The Jordan–Wigner solution of a cluster–Ising model on an open chain of six sites

Each site has a spin ½ with Pauli matrices X, Y, Z, and a string is a product of these. Enclose the lowest eigenvalue E₀ of
  (a) H = −2X₁Z₂X₃ − 2X₂Z₃X₄ − 2X₃Z₄X₅ − 2X₄Z₅X₆ − 2Y₁Y₂ − 2Y₂Y₃ − 3Y₃Y₄ − 2Y₄Y₅ − 2Y₅Y₆
  (b) H = 2X₁Z₂X₃ + 2X₂Z₃X₄ + 2X₃Z₄X₅ + 2X₄Z₅X₆ + Y₁Y₂ + Y₂Y₃ − 3Y₃Y₄ + Y₄Y₅ + Y₅Y₆
  (c) H = −X₁Z₂X₃ + 2X₂Z₃X₄ + 2X₃Z₄X₅ − X₄Z₅X₆ − 2Y₁Y₂ − 2Y₂Y₃ + Y₃Y₄ − 2Y₄Y₅ − 2Y₅Y₆

Bounds, including intermediate ones, are rounded outwards (lower ones down, upper ones up). Percentages come from the rounded numbers as printed.

(a) Let aⱼ = Z₁⋯Zⱼ₋₁Xⱼ and bⱼ = Z₁⋯Zⱼ₋₁Yⱼ, which all anticommute and square to 1. Then X₁Z₂X₃ = ia₃b₁, X₂Z₃X₄ = ia₄b₂, X₃Z₄X₅ = ia₅b₃, X₄Z₅X₆ = ia₆b₄, Y₁Y₂ = ia₁b₂, Y₂Y₃ = ia₂b₃, Y₃Y₄ = ia₃b₄, Y₄Y₅ = ia₄b₅, Y₅Y₆ = ia₅b₆. So H = Σ Mⱼₖ iaⱼbₖ. Rotating the a's and the b's separately makes M diagonal, so the levels are Σ ±ε over its singular values ε.

Here M = [[0, −2, 0, 0, 0, 0], [0, 0, −2, 0, 0, 0], [−2, 0, 0, −3, 0, 0], [0, −2, 0, 0, −2, 0], [0, 0, −2, 0, 0, −2], [0, 0, 0, −2, 0, 0]] and MMᵀ = [[4, 0, 0, 4, 0, 0], [0, 4, 0, 0, 4, 0], [0, 0, 13, 0, 0, 6], [4, 0, 0, 8, 0, 0], [0, 4, 0, 0, 8, 0], [0, 0, 6, 0, 0, 4]], with characteristic polynomial x⁶ − 41x⁵ + 600x⁴ − 3760x³ + 9600x² − 10496x + 4096 = (x − 16)(x − 1)(x² − 12x + 16)². Its roots x = ε² give
  ε² = 16, so ε = 4
  ε² = 1, so ε = 1
  ε² = 6 − 2√5, so 1.236 < ε < 1.237, twice
  ε² = 6 + 2√5, so 3.236 < ε < 3.237, twice
The lowest level is at least −1 − 1.237 − 1.237 − 3.237 − 3.237 − 4 = −13.948 and at most −13.944.

So −13.948 ≤ E₀ ≤ −13.944, and the gap 2ε to the next level is at least 2. The term-by-term bound, −19, is 36% deeper than this lower bound.

(b) Here M = [[0, 1, 0, 0, 0, 0], [0, 0, 1, 0, 0, 0], [2, 0, 0, −3, 0, 0], [0, 2, 0, 0, 1, 0], [0, 0, 2, 0, 0, 1], [0, 0, 0, 2, 0, 0]] and MMᵀ = [[1, 0, 0, 2, 0, 0], [0, 1, 0, 0, 2, 0], [0, 0, 13, 0, 0, −6], [2, 0, 0, 5, 0, 0], [0, 2, 0, 0, 5, 0], [0, 0, −6, 0, 0, 4]], with characteristic polynomial x⁶ − 29x⁵ + 258x⁴ − 850x³ + 813x² − 209x + 16 = (x − 16)(x − 1)(x² − 6x + 1)². Its roots x = ε² give
  ε² = 16, so ε = 4
  ε² = 1, so ε = 1
  ε² = 3 − 2√2, so 0.414 < ε < 0.415, twice
  ε² = 3 + 2√2, so 2.414 < ε < 2.415, twice
The lowest level is at least −0.415 − 0.415 − 1 − 2.415 − 2.415 − 4 = −10.66 and at most −10.656.

So −10.660 ≤ E₀ ≤ −10.656, and the gap 2ε to the next level is at least 0.828. The term-by-term bound, −15, is 41% deeper than this lower bound.

(c) Here M = [[0, −2, 0, 0, 0, 0], [0, 0, −2, 0, 0, 0], [−1, 0, 0, 1, 0, 0], [0, 2, 0, 0, −2, 0], [0, 0, 2, 0, 0, −2], [0, 0, 0, −1, 0, 0]] and MMᵀ = [[4, 0, 0, −4, 0, 0], [0, 4, 0, 0, −4, 0], [0, 0, 2, 0, 0, −1], [−4, 0, 0, 8, 0, 0], [0, −4, 0, 0, 8, 0], [0, 0, −1, 0, 0, 1]], with characteristic polynomial x⁶ − 27x⁵ + 249x⁴ − 936x³ + 1584x² − 1152x + 256 = (x² − 3x + 1)(x² − 12x + 16)². Its roots x = ε² give
  ε² = 3/2 − √5/2, so 0.618 < ε < 0.619
  ε² = 3/2 + √5/2, so 1.618 < ε < 1.619
  ε² = 6 − 2√5, so 1.236 < ε < 1.237, twice
  ε² = 6 + 2√5, so 3.236 < ε < 3.237, twice
The lowest level is at least −0.619 − 1.237 − 1.237 − 1.619 − 3.237 − 3.237 = −11.186 and at most −11.180.

So −11.186 ≤ E₀ ≤ −11.180, and the gap 2ε to the next level is at least 1.236. The term-by-term bound, −15, is 34% deeper than this lower bound.